Bazley's bounds for two particles on a 4-sphere, with dipolar repulsion

Two spin-½ fermions on the surface of a 4-sphere in ℝ⁵ have H = −½(∇₁² + ∇₂²) + V, with V = 20/r³ along the chord r, for unit radius. E is the lowest level of symmetry ¹D°, whose states are functions of r times (x₁y₂ − x₂y₁)(z₁ − z₂) + (x₁z₂ − x₂z₁)(y₁ − y₂).

Bounds are rounded outwards (lower ones down, upper ones up). Gaps come from the printed numbers.

Write the state as f(r) times the free state with orbital momenta 1 and 2. On f, H = 7 + K + V, and means ⟨…⟩ have the weight r⁷(4 − r²)² on [0, 2]. Here Krᵏ = ¼k(k + 12) rᵏ − k(k + 6) rᵏ⁻², so Kr² = −16 + 7r² and Kr⁴ = −40r² + 16r⁴. ⟨Krᵏ⟩ = 0 and ⟨r⟩ = 640/429 give ⟨r⁻³⟩ = 8/21, ⟨r⁻¹⟩ = 160/231, ⟨r²⟩ = 16/7, ⟨r³⟩ = 512/143, ⟨r⁴⟩ = 40/7, ⟨r⁵⟩ = 2048/221, ⟨r⁶⟩ = 320/21, ⟨r⁷⟩ = 8192/323, ⟨r⁸⟩ = 128/3, ⟨r⁹⟩ = 163840/2261 and ⟨r¹¹⟩ = 655360/3059.

K has eigenfunctions f₀ = 1, f₁ = 1 − (7/16)r² and f₂ = 1 − r² + (9/40)r⁴, at 0, 7 and 16, and ⟨f₁²⟩ = ⟨1 − (7/8)r² + (49/256)r⁴⟩ = 1 − 2 + 35/32 = 3/32 and ⟨f₂²⟩ = ⟨1 − 2r² + (29/20)r⁴ − (9/20)r⁶ + (81/1600)r⁸⟩ = 1 − 32/7 + 58/7 − 48/7 + 54/25 = 3/175. If P projects on the first n, Schwarz's inequality gives Bazley's V ≥ P(PV⁻¹P)⁻¹P. K plus this smaller operator is an n × n matrix with all other levels untouched, so its levels are lower bounds. V⁻¹ = r³/20 needs
⟨f₀|r³|f₀⟩ = ⟨r³⟩ = 512/143
⟨f₀|r³|f₁⟩ = ⟨r³ − (7/16)r⁵⟩ = 512/143 − 896/221 = −1152/2431
⟨f₁|r³|f₁⟩ = ⟨r³ − (7/8)r⁵ + (49/256)r⁷⟩ = 512/143 − 1792/221 + 1568/323 = 15072/46189
⟨f₀|r³|f₂⟩ = ⟨r³ − r⁵ + (9/40)r⁷⟩ = 512/143 − 2048/221 + 9216/1615 = 4608/230945
⟨f₁|r³|f₂⟩ = ⟨r³ − (23/16)r⁵ + (53/80)r⁷ − (63/640)r⁹⟩ = 512/143 − 2944/221 + 27136/1615 − 2304/323 = −16512/230945
⟨f₂|r³|f₂⟩ = ⟨r³ − 2r⁵ + (29/20)r⁷ − (9/20)r⁹ + (81/1600)r¹¹⟩ = 512/143 − 4096/221 + 59392/1615 − 73728/2261 + 165888/15295 = 2194944/37182145.
Normalized, V⁻¹ ≈ [[0.1790, −0.07738, 0.007620], [−0.07738, 0.1740, −0.08917], [0.007620, −0.08917, 0.1722]], which is inverted before rounding.
n = 1 gives the level 20/(512/143) ≈ 5.586 < 7, so E − 7 ≥ 5.585.
For n = 2, inverting and adding K gives [[6.915, 3.075], [3.075, 14.113]], with lowest eigenvalue 10.514 − √(3.599² + 3.075²) ≈ 5.780 < 16, so E − 7 ≥ 5.780.
For n = 3, inverting and adding K gives [[7.326, 4.208, 1.855], [4.208, 17.239, 5.117], [1.855, 5.117, 24.376]], with lowest eigenvalue 5.781 < 27, so E − 7 ≥ 5.780.

From above, ⟨1/r³ − (7/16)/r⟩ = 8/21 − 10/33 = 6/77 and ⟨1/r³ − (7/8)/r + (49/256)r⟩ = 8/21 − 20/33 + 245/858 = 11/182 give the Ritz matrix [[7.619, 5.090], [5.090, 19.894]], with lowest eigenvalue 13.7565 − √(6.1375² + 5.090²) ≈ 5.783. Here are the bounds on E − 7, with gaps relative to V's shift of this level, about 5.78.
n | lower | upper | gap
1 | 5.585 | 7.620 | 35%
2 | 5.7804 | 5.7831 | 0.047%
4 | 5.78092 | 5.78147 | 0.0095%
8 | 5.7811799 | 5.7811826 | 4.7×10⁻⁵%
16 | 5.7811817352 | 5.7811817363 | 1.9×10⁻⁸%
Altogether 12.7811817352 ≤ E ≤ 12.7811817363.